Slicing a valley into transverse oscillators

(a) A particle in two dimensions has H = −∇² + V with V = 4x⁴ + x²/2 + (y − x²/4)² (ħ²/2m = 1). E₀ is its lowest energy. Bound E₀ from below by solving for y at fixed x, and from above by a trial state.
(b) As in (a), with V = 4x⁴ + 3x² + (y − x²/4)².

Bounds are rounded outwards (lower ones down, upper ones up). Gaps and percentages come from the rounded numbers as printed.

(a) At fixed x the y oscillator has energy at least 1. So E₀ is at least the lowest level of a particle on the line, for which now V = 4x⁴ + x²/2 + 1. Its ground state is even, so work on x > 0. For real W(x), integrating ‖ψ′ + Wψ‖² by parts gives H = A†A + U, with A = d/dx + W and U = V + W′ − W² (W(0) = 0 leaves no boundary term). As A†A ≥ 0, E₀ ≥ inf U, and a number lies under U if the difference can be written with no negative term.

With W = ax, U = 4x⁴ + (1/2 − a²)x² + a + 1, and inf U is largest near a = 1.69. For W = 3x/2,
  W′ = 3/2 and W² = 9x²/4
  U = 4x⁴ − 7x²/4 + 5/2
  U − 591/256 = 4x⁴ − 7x²/4 + 49/256 = 4(x² − 7/32)² ≥ 0
so E₀ ≥ 591/256 > 2.308.

With W = bx² + ax, U = (4 − b²)x⁴ − 2abx³ + (1/2 − a²)x² + 2bx + a + 1, and inf U is largest near a = 1.62 and b = 0.666. For W = 4x²/5 + 8x/5,
  W′ = 8x/5 + 8/5 and W² = 16x⁴/25 + 64x³/25 + 64x²/25
  U = 84x⁴/25 − 64x³/25 − 103x²/50 + 8x/5 + 13/5
  U − 13/5 = 84x⁴/25 − 64x³/25 − 103x²/50 + 8x/5 = x(x − 3/4)²(84x/25 + 539/260) + (529/1300)x(x − 95/92)² ≥ 0
so E₀ ≥ 13/5 = 2.6.

Upper bound, in the plane. Under ψ², let x and y − κx²/4 be independent Gaussians with variances α and β, and means 0. The Gaussian has ⟨H⟩ = 1/(4α) + 1/(4β) + ακ²/(16β) + 12α² + α/2 + β + 3α²(1 − κ)²/16, and α = 1/5, β = 1/2 and κ = 1/4 give E₀ ≤ 5/4 + 1/2 + 1/640 + 29/50 + 1/2 + 27/6400 = 18149/6400 < 2.836.

So 2.600 ≤ E₀ ≤ 2.836, a gap of 8.4% of the zero-point energy. Numerically (uncertified) E₀ ≈ 2.7995. On the same scale the lower bounds 2.308 and 2.600 miss it by 18% and 7.1%, and the upper by 1.3%. The problem on the line has its level near 2.7952, so slicing causes 2.2% of the best lower bound's miss.

(b) At fixed x the y oscillator has energy at least 1. So E₀ is at least the lowest level of a particle on the line, for which now V = 4x⁴ + 3x² + 1.

With W = ax, U = 4x⁴ + (3 − a²)x² + a + 1, and inf U is largest near a = 2.20. For W = 7x/3,
  W′ = 7/3 and W² = 49x²/9
  U = 4x⁴ − 22x²/9 + 10/3
  U − 59/20 = 4x⁴ − 22x²/9 + 23/60 = 4(x² − 11/36)² + 4/405 ≥ 0
so E₀ ≥ 59/20 = 2.95.

With W = bx² + ax, U = (4 − b²)x⁴ − 2abx³ + (3 − a²)x² + 2bx + a + 1, and inf U is largest near a = 2.17 and b = 0.509. For W = x²/2 + 13x/6,
  W′ = x + 13/6 and W² = x⁴/4 + 13x³/6 + 169x²/36
  U = 15x⁴/4 − 13x³/6 − 61x²/36 + x + 19/6
  U − 19/6 = 15x⁴/4 − 13x³/6 − 61x²/36 + x = x(x − 2/3)²(15x/4 + 47/96) + (75/32)x(x − 26/45)² ≥ 0
so E₀ ≥ 19/6 > 3.166.

Upper bound, in the plane. The Gaussian has ⟨H⟩ = 1/(4α) + 1/(4β) + ακ²/(16β) + 12α² + 3α + β + 3α²(1 − κ)²/16, and α = 3/16, β = 1/2 and κ = 1/4 give E₀ ≤ 4/3 + 1/2 + 3/2048 + 63/64 + 1/2 + 243/65536 < 3.323.

So 3.166 ≤ E₀ ≤ 3.323, a gap of 4.8% of the zero-point energy. Numerically (uncertified) E₀ ≈ 3.3048. On the same scale the lower bounds 2.950 and 3.166 miss it by 11% and 4.2%, and the upper by 0.55%. The problem on the line has its level near 3.3014, so slicing causes 2.4% of the best lower bound's miss.